The dipole moment μ_z of thionyl chloride from energy bounds alone

Thionyl chloride, Cl₂OS, has the SMILES ClS(Cl)=O, whose order numbers its heavy atoms. The conformer taken has these (x, y, z) in Å and their images under x → −x: Cl1 (1.57, −0.17, 0.89), S2 (0, 0.54, −0.27), O4 (0, −0.20, −1.51). Ĥ is the Coulomb Hamiltonian of 8 electrons (50 more are frozen) in 7 orbitals: 17a′² 10a″² 11a″² 18a′² of Hartree–Fock (RHF) in cc-pVDZ, and the span of their 3 most occupied MP2 natural virtuals. Its rounded integrals define a finite-basis problem, not the continuum one. Energies are in mEh, with totals counted from E(RHF) = −1391.319 Eh. The Fock levels are 17a′ −502, 10a″ −483, 11a″ −477, 18a′ −435 (29% on O4), 19a′ 192 (49% on S2), 12a″ 203 (54% on S2) and 20a′ 424. Percentages are uncertified weights of orbitals on atoms and, below, of vectors in excitations i → a of the RHF determinant (only the largest are listed).

ψ is the lowest of 254 ¹A′ states (in Cs), and A is the dipole moment μ_z, Σqz over all charges q, about the centre of nuclear charge (in D). Operators are projected on these states. Enclose ⟨A⟩ in ψ from the concavity of the lowest energy of Ĥ + λA, using a sharp floor under the second level and these trial states, found anew at each λ in fixed orbitals: configuration interaction truncated by excitation rank. Bounds are rounded outwards. Widths are taken from the printed bounds; other table entries, intermediate steps and diagnostics use unrounded values.

As exceptions, the worked example's bounds on ⟨A⟩, its δ, each λ* and ratios quoted in the text come from the printed numbers. The Ritz bound U is rounded up, and Temple's L down.

Shell by shell, RHF gives 6.082 (frozen electrons) − 2×1.078 (17a′) − 2×0.456 (10a″) − 2×2.455 (11a″) + 2×1.438 (18a′) ≈ 0.98. A's spectrum lies between A₋ = −11.2 and A₊ = 19.8. With ψ as a trial state, the lowest ¹A′ level of Ĥ + λ(A − 1) obeys E₀(λ) ≤ E₀(0) + λ(⟨A⟩ − 1). So ⟨A⟩ is enclosed by a Ritz bound U ≥ E₀(0) and Temple's L = E − σ²/(β − E) ≤ E₀(±λ), where E and σ are a trial state's mean energy and spread. β is the second level (at λ = 0, 71% 18a′ → 19a′) rounded down, and is proved by an untimed Cholesky factorization after lifting the lowest state. λ is in mEh per D.

CISDT (131 functions) has U = −23.27. At λ = 5, L = −24.636 − 24.196²/(346 + 24.636) ≈ −26.22, so ⟨A⟩ ≥ 1 + (−26.22 + 23.27)/5 ≈ 0.4. At λ = −5, L = −23.916 − 24.417²/(340 + 23.916) ≈ −25.56, so ⟨A⟩ ≤ 1 + (−23.27 + 25.56)/5 ≈ 1.5.
λ | E | σ | β | L | ⟨A⟩
−20 | −37.71 | 19.6 | 314 | −38.81 | ≤ 1.8
−10 | −26.54 | 23.4 | 334 | −28.07 | ≤ 1.5
−5 | −23.92 | 24.4 | 340 | −25.56 | ≤ 1.5
−2 | −23.29 | 24.7 | 343 | −24.96 | ≤ 1.9
−1 | −23.24 | 24.7 | 343 | −24.91 | ≤ 2.7
0 | −23.28 | 24.7 | 344 | −24.94 | –
1 | −23.39 | 24.6 | 345 | −25.04 | ≥ −0.8
2 | −23.58 | 24.6 | 345 | −25.22 | ≥ 0.0
5 | −24.64 | 24.2 | 346 | −26.22 | ≥ 0.4
10 | −28.00 | 23.0 | 346 | −29.41 | ≥ 0.3
20 | −40.70 | 18.8 | 339 | −41.64 | ≥ 0.0

Summed over excited states, the uncertified curvature −E₀″(0) is χ = 2×1.25²/368 (71% 18a′ → 19a′) + 2×3.33²/490 (45% 10a″ → 12a″) + 2×0.876²/595 (92% 18a′ → 20a′) + 2×2.66²/692 (81% 17a′ → 20a′) + … ≈ 0.0792. If the uncertainty δ = U − L(0) = 1.67 and χ stayed constant, ±λ would give a width of 2δ/λ + χλ, which is least, 1.0, at λ* = √(3.34/0.0792) ≈ 6.5. Of the actual 1.1, rounding aside, about 50% comes from the errors of L, 38% from curvature and the rest from the error of U.

For each trial space, trying round λ in a range set by λ*, the excitation gap and A's spread, and with the width in units of 0.0521, the distance from RHF's 0.9808 to the uncertified true 0.9287:
trial | dimension | ms each | δ | λ* | best λ tried | lower | upper | width
RHF | 1 | <0.1 | 71 | 42 | ±20 | −5 | 7 | 230
CISD | 49 | 0.4 | 2.1 | 7.3 | ±5 | 0.2 | 1.6 | 27
CISDT | 131 | 0.7 | 1.7 | 6.5 | ±5 | 0.4 | 1.5 | 21
CISDTQ | 218 | 2 | 0.010 | 0.50 | ±0.5 | 0.887 | 0.969 | 1.6
CISDTQ5 | 248 | 3 | 0.0047 | 0.34 | ±0.5 | 0.899 | 0.958 | 1.1

From CISDT to CISDTQ5, δ shrinks 360-fold and the width 19-fold. The RHF value, 0.9808, is first excluded by CISDTQ, and CISDTQ5 proves that correlation in this space lowers ⟨A⟩ by 0.022 to 0.082 D. ⟨A⟩ is positive, as CISD is the first to prove. Of the uncertified shift, −0.0521, changes of occupation (chiefly 17a′ −0.009, 10a″ −0.014, 18a′ −0.019, 19a′ +0.023 and 12a″ +0.018) supply 0.0467. The other −0.0988 is off-diagonal, A_pq times the density matrix, with its largest terms from 18a′–19a′ (2×2.63×(−0.0282) ≈ −0.15), 17a′–20a′ (2×1.53×0.0134 ≈ 0.041) and 17a′–18a′ (2×1.70×(−0.00809) ≈ −0.028).

Varying S2–O4 (moving its two sides rigidly), with new orbitals but λ kept near its best value above, CISDTQ5 gives:
S2–O4 | RHF value | β − U | δ | λ | lower | upper
1.30 Å | −0.22 | 378 | 0.0015 | ±0.2 | −0.323 | −0.296
1.44 Å | 0.981 | 368 | 0.0047 | ±0.5 | 0.899 | 0.958
1.70 Å | 2.413 | 326 | 0.099 | ±2 | 2.41 | 2.65
1.90 Å | 2.463 | 219 | 0.17 | ±2 | 2.87 | 3.22
2.30 Å | 1.178 | 317 | 0.00084 | ±0.2 | 1.415 | 1.450

So ⟨A⟩ is higher at 1.90 Å than at any other value shown, and it has opposite signs at 1.30 Å and 1.44 Å.